Gap of a frustration-free condensate with 2 modes

N bosons with annihilators a, b have the Hamiltonian H/N, where H = B₁†B₁ + B₂†B₂ + 2B₃†B₃ and
B₁ = 2a² − ab
B₂ = 4a² − b²
B₃ = 2ab − b²
Bound the least nonzero level Δ as N → ∞.

All bounds are rounded outwards (lower ones down, upper ones up). The percentage width comes from the printed bounds.

H is a sum of positive terms hᵢⱼ, one for each pair of particles. On monomials in the creation operators it acts by differentiation, and is an integer matrix. Two particles: H = [[40,−2,−8], [−4,9,−8], [−8,−4,6]] on a²,ab,b². So a pair term has norm at most 41.862.

Upper bounds. A condensate φ on which every B vanishes has zero energy. Move one boson to an eigenvector of the weighted sum of ∇B∇Bᵀ/|φ|². That state is an eigenstate of H/N up to an error of order 1/√N, so each nonzero eigenvalue x is at least Δ. For example, by amplitudes a:b,
1:2 has [[20,−10], [−10,5]], x(x − 25) = 0, so Δ ≤ 25.

Lower bounds. H² sums products of pair terms that coincide (≥ 0), share one particle (T) or are disjoint (R ≥ 0). If T + tR ≥ κH for n particles and some fixed t, averaging over the n-subsets of N particles gives T + tR(n − 3)/(N − 3) ≥ κH(N − 2)/(n − 2). For large N the left side is at most H², so Δ ≥ κ/(n − 2). For n = 3, κ is the least generalized eigenvalue away from the zero mode. On the class of connected states on which H acts:
a³,a²b,ab²,b³: H = [[120,−4,−8,0], [−12,58,−12,−24], [−24,−12,24,−24], [0,−8,−8,18]], T = [[9624,−484,−752,288], [−1452,1834,−476,−480], [−2256,−476,730,−456], [288,−160,−152,312]], 8κ³ − 1045κ² + 36625κ − 357500 = 0, κ = 16.71
So Δ ≥ 16.7.
For n = 4, t = 1, κ is the least generalized eigenvalue away from the zero mode. On the class of connected states on which H acts:
a⁴,a³b,a²b²,ab³,b⁴: H = [[240,−6,−8,0,0], [−24,147,−16,−24,0], [−48,−24,82,−30,−48], [0,−24,−20,45,−48], [0,0,−8,−12,36]], T + R = [[48096,−1932,−2128,384,384], [−7728,17334,−2640,−3072,1920], [−12768,−3960,6188,−2196,−2112], [1536,−3072,−1464,3018,−2400], [384,480,−352,−600,1464]], κ = 37.74
So Δ ≥ 18.8.

Lower bounds on Δ as n grows. Knabe's version uses only the n-particle gap ε and the pair term's norm, and the other columns are κ/(n − 2):
n | largest matrix | gap ε of H ≥ | Knabe (ε − 41.862)/(n − 2) | t = 0 | t = 1 | t = 100 | seconds
3 | 4 | 33.85 | none | 16.7 | 16.7 | 16.7 | 0.01
4 | 5 | 59.51 | 8.824 | 16.8 | 18.8 | 24.81 | 0.02
5 | 6 | 86.62 | 14.9 | 16.9 | 20.3 | 24.913 | 0.02
7 | 8 | 139.1 | 19.4476 | 17.0 | 21.9 | 24.958 | 0.01
10 | 11 | 215.3 | 21.6 | 17.1 | 23.0 | 24.976 | 0.01
15 | 16 | 341 | 23.0 | 17.1 | 23.7 | 24.986 | 0.02
25 | 26 | 591.4 | 23.8 | 17.1 | 24.30 | 24.9926 | 0.02

So 24.9926 ≤ Δ ≤ 25, a width of 0.030% of the upper bound. A worst state (uncertified) at n = 25, t = 100 has mean composition 22:78%, against 20:80% for the best condensate above.